Critical couplings of the Yukawa potential, from Birman–Schwinger traces

In the continuum in three dimensions, H = −∇² − g v(r) (ħ = 1, mass ½), with v(r) = e^(−r)/r. Bound states with ℓ = 0 appear at couplings g₁ < g₂ < …. Bound the first two from the sums Tₙ = Σⱼ gⱼ⁻ⁿ, then repeat for ℓ = 1 and for ℓ = 2.

Bounds are rounded outwards (lower ones down, upper ones up). Percentages come from the printed numbers.

At zero energy the radial function is f, with f″ + 2f′/r = −g v f and f(0) = 1. It decays when the Jost function D(g) = f(∞) vanishes. Expanding f = Σ(−g)ⁿfₙ gives f₀ = 1 and fₙ₊₁(r) = ∫₀^r s v(s) [1 − s/r] fₙ(s) ds, and these nested integrals were enclosed with piecewise Taylor polynomials in 0.3 s. With D = Σ(−g)ⁿdₙ:

d₁ = ∫ r v dr = 1
d₂ ≈ 0.3068528, d₃ ≈ 0.04522875, d₄ ≈ 0.003905938, d₅ ≈ 0.0002213592, d₆ ≈ 8.860573×10⁻⁶

Decimals are shown rounded, and later steps use unrounded values. D is the determinant Π(1 − g/gⱼ) of a positive kernel, so T₁ = d₁, T₂ = d₁T₁ − 2d₂, and so on by Newton's identities:

T₂ ≈ 1.000000 − 0.6137056 ≈ 0.3862944
T₃ ≈ 0.3862944 − 0.3068528 + 0.1356862 ≈ 0.2151278
T₄ ≈ 0.2151278 − 0.1185355 + 0.04522875 − 0.01562375 ≈ 0.1261973
T₅ ≈ 0.07485717, T₆ ≈ 0.04452249

Positivity means Tₙ^(−1/n) < g₁ < Tₙ₋₁/Tₙ. By Bonferroni's inequalities, the first zero of D cut off at order n is a lower bound for odd n and an upper one for even n. A validated node count gives 1.6798077 < g₁ < 1.6798078, and brackets give each printed bound's relative error, from the middle of that interval.

n | Tₙ^(−1/n) | Tₙ₋₁/Tₙ | zero at order n
1 | 1.00 (40%) | none | 1.00 (40%)
2 | 1.608 (4.3%) | 2.59 (54%) | none
3 | 1.668 (0.70%) | 1.80 (7.2%) | 1.600 (4.8%)
4 | 1.6777 (0.13%) | 1.705 (1.5%) | 1.690 (0.61%)
5 | 1.67939 (0.025%) | 1.6859 (0.36%) | 1.67914 (0.040%)
6 | 1.679719 (0.0053%) | 1.6814 (0.095%) | 1.679842 (0.0020%)

Four traces also define a 2×2 Ritz problem, (T₁ − gT₂)(T₃ − gT₄) = (T₂ − gT₃)², or g² − 17.45196g + 26.68922 = 0. Its roots G₁ ≈ 1.69366 and G₂ ≈ 15.758 give g₁ ≤ 1.694, 1.8 times closer than T₃/T₄, and g₂ ≤ 15.76. Taking G₂⁻⁴ ≈ 0.0000162 out of T₄ raises that trace's bound from 1.677789 to g₁ ≥ 1.677843, which removes 2.7% of its error. Taking G₁⁻² ≈ 0.34862 out of T₂ gives g₂ ≥ 5.15, which is 20% below the node count's g₂ ≈ 6.4473.

For ℓ = 1, the kernel is [1 − (s/r)³]/3:
d₁ = ∫ r v dr/3 = 1/3 ≈ 0.3333333
d₂ ≈ 0.04672872, d₃ ≈ 0.003754647, d₄ ≈ 0.0001979847
T₂ ≈ 0.111111111 − 0.093457435 ≈ 0.01765368
T₃ ≈ 0.005884559 − 0.015576239 + 0.011263941 ≈ 0.001572261
T₄ ≈ 0.00052408693 − 0.00082493364 + 0.00125154904 − 0.00079193876 ≈ 0.0001587636
Then g² − 76.08316g + 642.2688 = 0, so 8.90 ≤ g₁ ≤ 9.68 and, from T₃, 12.8 ≤ g₂ ≤ 66.5.

For ℓ = 2, the kernel is [1 − (s/r)⁵]/5:
d₁ = ∫ r v dr/5 = 1/5 = 0.2
d₂ ≈ 0.01803723, d₃ ≈ 0.0009853731, d₄ ≈ 0.00003693253
T₂ ≈ 0.040000000 − 0.036074461 ≈ 0.003925539
T₃ ≈ 0.000785107778 − 0.003607446111 + 0.002956119280 ≈ 0.0001337809
T₄ ≈ 0.000026756189 − 0.000070805850 + 0.000197074619 − 0.000147730116 ≈ 5.294842×10⁻⁶
Then g² − 184.8509g + 3929.105 = 0, so 20.8 ≤ g₁ ≤ 24.6 and, from T₄, 25.0 ≤ g₂ ≤ 161.

In these two cases node counts give g₁ ≈ 9.0820 and 21.895, and g₂ ≈ 17.745 and 34.420, so g₂/g₁ goes from 3.84 to 1.95 and 1.57. Bargmann's 1/T₁ now falls short of g₁ by 67% and 77%, and T₂^(−1/2) by 17% and 27%. Since 15.76 < 20.8, the second ℓ = 0 level binds before the first ℓ = 2 level.